Sum-rule bounds on the π polarizability of ClCHCHCHCH₂

C₄H₅Cl is the planar all-trans zigzag Cl–CH–CH–CH–CH₂, numbered 1 to 5 in that order. Its chain bonds lie in the yz plane at ±30° to +y, with the even atoms towards +z, and all its angles are 120°. It has Cl1–C2 = 1.74, C2–C3 = 1.35, C3–C4 = 1.46, C4–C5 = 1.35 and C–H = 1.09 Å. Ĥ is the Coulomb Hamiltonian of 6 π electrons (40 more are frozen) in 5 orbitals: π₁² π₂² π₃² of Hartree–Fock (RHF) in cc-pVDZ, and the 2 virtual π combinations closest to the STO-3G space. Its rounded integrals define a finite-basis problem, not the continuum one. Energies are in Eh, with totals counted from E(RHF) = −613.852 Eh. The Fock levels are π₁ −0.513 (57% on Cl1), π₂ −0.435 (32% on C4), π₃ −0.320 (29% on C5), π₄ 0.196 and π₅ 0.362 (36% on C4). Percentages are uncertified weights of orbitals on atoms and, below, of vectors in excitations i → a of the RHF determinant (only the largest are listed).

ψ is the lowest of 50 ¹A′ states (in Cs). An excited state n, at ω above it, has strength s = |⟨n|Y|ψ⟩|², where Y sums the electrons' coordinates. Bound α_yy = 2Σs/ω, and likewise α_zz, in atomic units, from the sums m_k = Σsωᵏ, which are expectation values in ψ, and a sharp floor under ω. Bounds are rounded outwards. Widths are taken from the printed bounds; other table entries, intermediate steps and diagnostics use unrounded values.

Y takes ψ into 49 excited ¹A′ states, as 93% π₃ → π₄. The lowest (24% π₃² → π₄²) has ω ≥ Δ = 0.330. Both ψ and Δ come from an untimed diagonalization, and are then verified. The sums are m₀ = 4.68785, m₁ = 1.83488, m₂ = 0.726386 and m₃ = 0.294108. Putting every ω at Δ gives Unsöld's α_yy ≤ 2m₀/Δ = 9.3757/0.330 ≈ 28.5. The mean is a₁ = m₁/m₀ = 0.39141, so by convexity α_yy ≥ 9.3757/0.39141 ≈ 23.95. With the variance b₁² = m₂/m₀ − a₁² ≈ 0.00175, the worst case is a 2×2 matrix with elements a₁, b₁ and a* that has one level at Δ. That needs a* = 0.330 + 0.00175/(0.39141 − 0.330) ≈ 0.358, so α_yy ≤ 9.3757/(0.39141 − 0.00175/0.3584) ≈ 24.26. From m₃ the true element is a₂ ≈ 0.8041, and 9.3757/(0.39141 − 0.00175/0.8041) ≈ 24.087 is a lower bound again. In general the sums through m_2k fix k Lanczos steps, and α_yy = 2m₀/(a₁ − b₁²/(a₂ − b₂²/…)). As the derivatives of 1/ω alternate in sign, this is too low when cut off after a_k (Gauss), and too high when closed by the a* that puts a pole at Δ (Radau):
k | a_k | b_k | a* | α_yy ≥ | ≤ | width/middle
1 | 0.3914 | 0.04180 | 0.3584 | 23.95 | 24.26 | 1.3%
2 | 0.8041 | 0.2742 | 0.4987 | 24.087 | 24.119 | 0.13%
3 | 1.169 | 0.3277 | 0.4901 | 24.0988 | 24.1019 | 0.013%

The 3 steps take 0.8 ms. At k = 2, Gauss puts the rounded strengths 4.641 at 0.387 and 0.047 at 0.808, and Radau 0.529 at 0.330, 4.141 at 0.397 and 0.018 at 0.968. The uncertified spectrum's main lines are 4.56 at 0.385 (96% π₃ → π₄), 0.0267 at 0.480 (59% π₂ → π₄) and 0.0686 at 0.594 (86% π₂ → π₅). Radau's pole at Δ gives 13% of its bound, but the real level only 0.010% of α_yy. The upper side has 58% of the unrounded slack. The oscillator strengths sum to 2m₁ = 3.67, against 6 active electrons.

Z takes ψ into 49 excited ¹A′ states, as 33% π₂ → π₅, 25% π₁ → π₅ and 23% π₃ → π₄. The lowest (24% π₃² → π₄²) has ω ≥ Δ = 0.330. Here m₀ = 1.126, so α_zz ≤ 2.252/0.330 ≈ 6.83, and then:
k | a_k | b_k | a* | α_zz ≥ | ≤ | width/middle
1 | 0.5432 | 0.1027 | 0.3794 | 4.14 | 4.37 | 5.4%
2 | 0.5491 | 0.2126 | 0.5966 | 4.298 | 4.324 | 0.60%
3 | 1.154 | 0.3796 | 0.5885 | 4.3102 | 4.3139 | 0.086%

By each table's last row, the difference α_yy − α_zz lies in [19.7849, 19.7917], and its sign is settled at k = 1. At a frequency ν < 0.330, 2/ω becomes 1/(ω − ν) + 1/(ω + ν). At k = 3, the ν² coefficient of α_yy lies in [160.59, 160.88], and α_yy(ν) in:
ν | k = 1 | k = 2 | k = 3
0.099 | [25.59, 26.05] | [25.765, 25.823] | [25.7834, 25.7901]
0.2 | [32.4, 34.0] | [32.81, 33.10] | [32.874, 32.919]
0.3 | [58.0, 83.1] | [60.0, 67.3] | [60.5, 62.2]

Changing C4–C5 from 1.35 Å, with new orbitals:
C4–C5 | Δ | m₀ | a₁ | b₁ | α_yy at k = 1 | at k = 3
1.20 Å | 0.393 | 4.346 | 0.4233 | 0.0571 | [20.53, 20.86] | [20.7729, 20.7762]
1.50 Å | 0.283 | 4.960 | 0.3683 | 0.0411 | [26.93, 27.35] | [27.1019, 27.1069]
1.60 Å | 0.258 | 5.091 | 0.3574 | 0.0442 | [28.49, 29.07] | [28.7229, 28.7325]

So α_yy rises at each step from 1.20 Å to 1.60 Å.